Casimir bounds for spins 1 on a centred truncated tetrahedron

All 13 sites have spin s = 1. H = Σ J Sᵢ·Sⱼ over 30 bonds:
J = 1 on the path 1–2–…–13, 1–11, 1–12, 1–13, 2–4, 2–13, 3–9, 3–13, 4–13, 5–7, 5–13, 6–12, 6–13, 7–13, 8–10, 8–13, 9–13, 10–13, 11–13
Bound E₀, the lowest of its 1,594,323 energies, by splitting H into solvable pieces.

Bounds are rounded outwards (lower ones down, upper ones up). Gaps, the slack and its shares come from the printed numbers.

If H is a sum of pieces, E₀ is at least the sum of their lowest eigenvalues. S(A) sums the spins on the sites A, so S(A)² = Σ s(s+1) + 2Σ Sᵢ·Sⱼ. Two such spins of sizes a and b, coupled to c (written a ⊗ b → c), have S(A)·S(B) = [c(c+1) − a(a+1) − b(b+1)]/2. Images are under the 24 symmetries generated by (1 2)(3 11)(4 12)(5 6)(9 10), (3 4)(5 9)(6 10)(7 8)(11 12) and (1 9 5)(2 3 4)(6 11 8)(7 12 10).

Minimizing each bond, E₀ ≥ −30×1×(1 + 1) = −60. That would need S₁₃·S(1…12) = −12×2 = −24, below its minimum −13.

A star is a site with some of its neighbours. A linear program shares the couplings among stars:
  0.5 S₁₃·S(1…12) ≥ −0.5×1×(12 + 1) = −6.5
  0.5 S₁·S(2,11,12,13) ≥ −0.5×1×(4 + 1) = −2.5 [12 images]
Pairs in several pieces get their full J: 2×0.5 = 1 on 1–2, 1–11, 1–13 (and pairs equivalent by symmetry). So E₀ ≥ −6.5 − 12×2.5 = −36.5. No weights do better: ⟨Sᵢ·Sⱼ⟩ = −1 on 1–2; −35/24 on 1–11; −13/12 on 1–13 (and images) obeys all such inequalities at this energy. But it makes S(1,11,12,13)² = 8 + 2×(−3×35/24 − 3×13/12) = −7.25, below its minimum 0.

Adding triangles and tetrahedra:
  0.5 S(1,11,12,13)² ≥ 0; likewise S(2,3,4,13)², S(5,6,7,13)² and S(8,9,10,13)²
  S₁·S₂ ≥ −1×(1 + 1) = −2; likewise S₃·S₉, S₄·S₅, S₆·S₁₂, S₇·S₈ and S₁₀·S₁₁
Subtract the squares' s(s+1) terms, 8×2 = 16. So E₀ ≥ −6×2 − 16 = −28. Bicliques such as S(1,13)·S(2,11,12) gain nothing.

S(A)², S(B)² and S(A)·S(B) commute, so mixed pieces are solvable too, bonded or not:
  0.16 S₁₃·S(1…12) + 0.017 S(1…12)² is least at 1 ⊗ 4 → 3: 0.16×(−5) + 0.017×20 = −0.46
  −0.078 S₁·S(3,4,6,10,13) + 0.013 S(3,4,6,10,13)² is least at 1 ⊗ 3 → 4: −0.078×3 + 0.013×12 = −0.078 [12 images]
  −0.004 S(1,2)·S(3,7,8,9) + 0.002 S(1,2)² + 0.001 S(3,7,8,9)² is least at 2 ⊗ 4 → 6: −0.004×8 + 0.002×6 + 0.001×20 = 0 [24 images]
  −0.014 S(1,2)·S(3,8,9,10) + 0.013 S(1,2)² + 0.002 S(3,8,9,10)² is least at 0 ⊗ 0 → 0: −0.014×0 + 0.013×0 + 0.002×0 = 0 [24 images]
  0.406 S₁·S(2,11,12,13) + 0.068 S(2,11,12,13)² is least at 1 ⊗ 2 → 1: 0.406×(−3) + 0.068×6 = −0.81 [12 images]
  0.002 S₁·S₂ ≥ −0.002×1×(1 + 1) = −0.004; likewise S₃·S₉, S₄·S₅, S₆·S₁₂, S₇·S₈ and S₁₀·S₁₁
  −0.002 S₁·S₃ ≥ −0.002×1×1 = −0.002 [24 images]
  0.002 S₁·S₇ ≥ −0.002×1×(1 + 1) = −0.004 [12 images]
Pairs in several pieces get their full J: 2×0.406 + 0.034 + 4×0.026 + 8×0.004 + 9×0.002 = 1 on 1–2; 0.136 + 0.034 + 0.026 + 2×0.004 + 2×0.002 − 0.002 − 2×0.004 − 3×0.014 − 2×0.078 = 0 on 1–3; 0.034 + 0.026 + 2×0.002 − 2×0.004 − 4×0.014 = 0 on 1–5; 0.034 + 2×0.026 + 0.002 − 8×0.004 − 4×0.014 = 0 on 1–7; 2×0.406 + 0.136 + 0.034 + 0.026 + 6×0.004 + 2×0.002 − 2×0.004 − 2×0.014 = 1 on 1–11; 0.406 + 0.16 + 3×0.136 + 4×0.026 − 0.078 = 1 on 1–13 (and pairs equivalent by symmetry). Subtract the squares' s(s+1) terms, 5.256×2 = 10.512. So E₀ ≥ −0.46 − 12×0.078 − 12×0.81 − 6×0.004 − 24×0.002 − 12×0.004 − 10.512 = −21.748.

Any state's mean energy bounds E₀ from above. A collinear state with 2, 3, 5, 6, 8, 11 down frustrates 1–12, 1–13, 2–3, 4–13, 5–6, 7–13, 9–10, 9–13, 10–13, 12–13 and gives −20×1 + 10×1 = −10. In a coupled state Sᵢ acts as gᵢS(A) (projection theorem), with g = 1 at first. Joining A to B adds the energy K times the product S(A)·S(B), where K = Σ J gᵢgⱼ over the bonds between them:
  Align S(1,10) to 2: g = 1/2.
  Align S(2,13) to 2: g = 1/2, inner bonds 1×1 = 1.
  Align S(5,8) to 2: g = 1/2.
  S₆ with S₁₂, 1 ⊗ 1 → 0: product (0 − 2 − 2)/2 = −2, K = 1, energy −2.
  S(5,8) with S₇, 2 ⊗ 1 → 1: product (2 − 6 − 2)/2 = −3, K = 2×1×(1/2) = 1, energy −3; g scales by (6 − 3)/2 = 3/2 and −1/2.
  S₃ with S(5,7,8), 1 ⊗ 1 → 2: product (6 − 2 − 2)/2 = 1, K = 0, energy 0; g scales by 1/2 and 1/2.
  S(1,10) with S₁₁, 2 ⊗ 1 → 1: product (2 − 6 − 2)/2 = −3, K = 2×1×(1/2) = 1, energy −3; g scales by (6 − 3)/2 = 3/2 and −1/2.
  S(1,10,11) with S(2,13), 1 ⊗ 2 → 1: product (2 − 2 − 6)/2 = −3, K = 3×1×(1/2)×(3/4) + 1×(−1/2)×(1/2) = 0.875, energy −2.625; g scales by (2 − 3)/2 = −1/2 and 3/2.
  S(1,2,10,11,13) with S₄, 1 ⊗ 1 → 1: product (2 − 2 − 2)/2 = −1, K = 2×1×(3/4) = 1.5, energy −1.5; g scales by 1/2 and 1/2.
  S(1,2,4,10,11,13) with S₉, 1 ⊗ 1 → 2: product (6 − 2 − 2)/2 = 1, K = 1×(−3/16) + 1×(3/8) = 0.1875, energy 0.1875; g scales by 1/2 and 1/2.
  S(1,2,4,9,10,11,13) with S(3,5,7,8), 2 ⊗ 2 → 0: product (0 − 6 − 6)/2 = −6, K = 231/256, energy −693/128.
So E₀ ≤ 1 − 2 − 2×3 − 2.625 − 1.5 + 0.1875 − 693/128 = −2093/128, with S = 0.

method | certified E₀ | relative gap to −18.678
30 bonds | ≥ −60.000 | 221%
+ 4215 stars | ≥ −36.500 | 95.4%
+ 26 triangles and tetrahedra | ≥ −28.000 | 50%
+ 48 bicliques | ≥ −28.000 | 50%
115 pieces as above | ≥ −21.748 | 16%
best mixed pieces found on pairs, ≤ 6 connected sites, stars or bicliques (0.1 s) | ≥ −21.632 | 16%
SDP, ⟨O†O⟩ ≥ 0 for O linear in the spins (6 moments, <0.1 s) | ≥ −26.401 | 41%
SDP, O quadratic (160 moments, 0.2 s) | ≥ −19.689 | 5.4%
collinear | ≤ −10.000 | 46%
coupled | ≤ −16.351 | 12%
matrix-product state (80 multiplets kept, S = 1, 2 s) | ≤ −18.678 | 0

Uncertified ⟨Sᵢ·Sⱼ⟩, averaged over images, in the matrix-product state (coupled state in brackets): −1.326 (−1.365) on 1–2, −0.644 (−0.514) on 1–11, −0.250 (−0.167) on 1–13. The last split's slack, −18.678 + 21.748 = 3.07, divides among its pieces by how far their means in that state (from unrounded correlations) exceed their minima:
piece | mean | minimum | share with images
0.406 S₁·S(2,11,12,13) + 0.068 S(2,11,12,13)² | −0.69 | −0.81 | 47%
−0.078 S₁·S(3,4,6,10,13) + 0.013 S(3,4,6,10,13)² | −0.014 | −0.078 | 25%
−0.014 S(1,2)·S(3,8,9,10) + 0.013 S(1,2)² + 0.002 S(3,8,9,10)² | 0.0235 | 0 | 18%
−0.004 S(1,2)·S(3,7,8,9) + 0.002 S(1,2)² + 0.001 S(3,7,8,9)² | 0.0053 | 0 | 4%
0.16 S₁₃·S(1…12) + 0.017 S(1…12)² | −0.378 | −0.46 | 3%
0.002 S₁·S₇ | 0.00004 | −0.004 | 2%
−0.002 S₁·S₃ | −0.001 | −0.002 | 1%
0.002 S₁·S₂ | −0.003 | −0.004 | <0.5%